Extended Bose–Hubbard model on the four-dimensional hypercubic lattice at filling 1/2

Each site of the infinite four-dimensional hypercubic lattice holds any number of bosons, n = b†b. A site has 8 neighbours.
H = −Σ_⟨ij⟩ K_ij + (3/2) Σ_⟨ij⟩ n_i n_j + Σ u_i, with K_ij = b_i†b_j + h.c. and u = 4n(n − 1).
Bound e, the lowest energy per site at mean density ⟨n⟩ = 1/2.

Bounds and percentage ranges are rounded outwards (lower ends down, upper ends up). Gaps and other percentages come from the printed numbers.

Anderson's bound writes H as a sum of overlapping cluster Hamiltonians h, each at least its lowest level. Single bonds need no chemical potential here. Each h conserves N = Σ n, so small N can be diagonalized (levels at or near the minimum are rounded down, to certified floors). For the tail of large N, h is bounded by a sum of one-site floors, since ±K_ij ≤ n_i + n_j, and n_i n_j ≥ 0.
A bond has h = −K₁₂ + (3/2)n₁n₂ + (1/8)(u₁ + u₂). On |1, 1⟩, |2, 0⟩ (symmetrized) it is [3/2, −2; −2, 1]. For N = 0…4 the lowest levels are 0, −1.0001, −0.766, 0.697, 3.378. For whole n the floor is 0.5n² − 1.5n ≥ n − 3 on each end, so h ≥ N − 6, which is at least −1 from N = 5 on. So e ≥ 4 × (−1.0001) ≥ −4.001.

For the star of bonds around a site, let h be 0.62u − 0.12n at the centre, plus the mean of 0.38u − 0.14n − 4K + 6n n_centre over its 8 neighbours. For N = 0…7 the lowest levels are 0, −1.484, −1.989, −2.228, −2.3216, −2.321, −2.25, −2.123, and none is below −1.946 from there to N = 33. For whole n the floor is 2.48n² − 6.6n ≥ n − 5.28 on the centre and 0.19n² − 0.7075n ≥ n − 3.79 on each of 8 tips, so h ≥ N − 35.6, which is at least −1.6 from N = 34 on. The stars add up to H with u replaced by u − 0.26n, so e ≥ 0.13 − 2.3216 ≥ −2.192.

Trial states bound e from above. The best Gutzwiller product of one-site states that was found has probabilities P(0), P(1), … ≈ 0.561, 0.381, 0.055, 0.003, <0.001, … with |⟨b⟩| = 0.69. From its unrounded amplitudes, on-site energy 0.51, neighbours' interaction 1.5 and hopping −3.804 give e ≤ −1.794. Products of clusters of 2 sites, holding 1/8 of the bonds, give −1.813. Those of 4 sites, holding 1/4 of the bonds, give −1.832.

In the table, a cluster's bonds first have equal weights within a class, each with its share of its ends. Then each u, n, K_ij and n_i n_j gets its own weight. The chemical potential is optimized for every entry. Sectors up to the listed N are certified one by one, on symmetric states, which hold the lowest level by Perron–Frobenius. Gaps from the reweighted bounds to −1.832 are relative to T = 3.79, the size of the hopping energy in the cluster product.
clusters | sites | N ≤ | states in the largest sector | e ≥ (equal) | e ≥ (reweighted) | gap | seconds
bonds | 2 | 24 | 13 | −4.001 | −4.001 | 57% | 0.05
4-rings | 4 | 10 | 47 | −2.897 | −2.897 | 28% | 0.03
stars | 9 | 34 | 29647 | −2.221 | −2.192 | 9.5% | 14

Once averaged over the lattice's symmetries, a state has the same ⟨n⟩, ⟨u⟩ and ⟨K⟩ throughout each class, and reweighting exploits that. The optimum of the equally weighted stars has these uncertified averages:
part | averages | its best share of the class's u or K
α: 1 site of degree 8 | ⟨n⟩ = 0.57, ⟨u⟩ = 0.66 | 0.62
β: 8 sites of degree 1 | ⟨n⟩ = 0.43, ⟨u⟩ = 0.30 | 0.38
8 bonds α–β | ⟨K⟩ = 0.97 | 1.00
After reweighting, ⟨u⟩ = 0.47 on sites and ⟨K⟩ = 0.97 on bonds. Leaving the weights of n or of u unoptimized gives −2.192 or −2.199. With all weights free, also making equivalent sites agree on every P(n) up to n = 4 adds nothing visible. At the reweighted optimum (−2.192) the 9-site cluster has N = 4 and 5 with weights 0.50 and 0.50, and P(n) ≈ 0.556, 0.390, 0.052, 0.002, <0.001, … on a site of degree 8, against 0.560, 0.382, 0.055, 0.003, <0.001, … in the cluster product. Thus −2.192 ≤ e ≤ −1.832, and the Gutzwiller bound is too high by 1.0% to 11% of T.

With the hopping scaled by s, using reweighted 4-rings:
s | e ≥ | Gutzwiller e ≤ | its largest |⟨b⟩|
1/4 | −0.314 | 0.001 | 0
1/2 | −1.054 | −0.048 | 0.64
3/4 | −1.949 | −0.854 | 0.68
5/4 | −3.866 | −2.752 | 0.69
3/2 | −4.845 | −3.721 | 0.70
2 | −6.821 | −5.679 | 0.70
As e is concave in s, the true hopping energy at s = 1 is at least (−6.821 + 1.832)/1 = −4.989 and at most (−1.832 + 0.314)/0.75 = −2.024.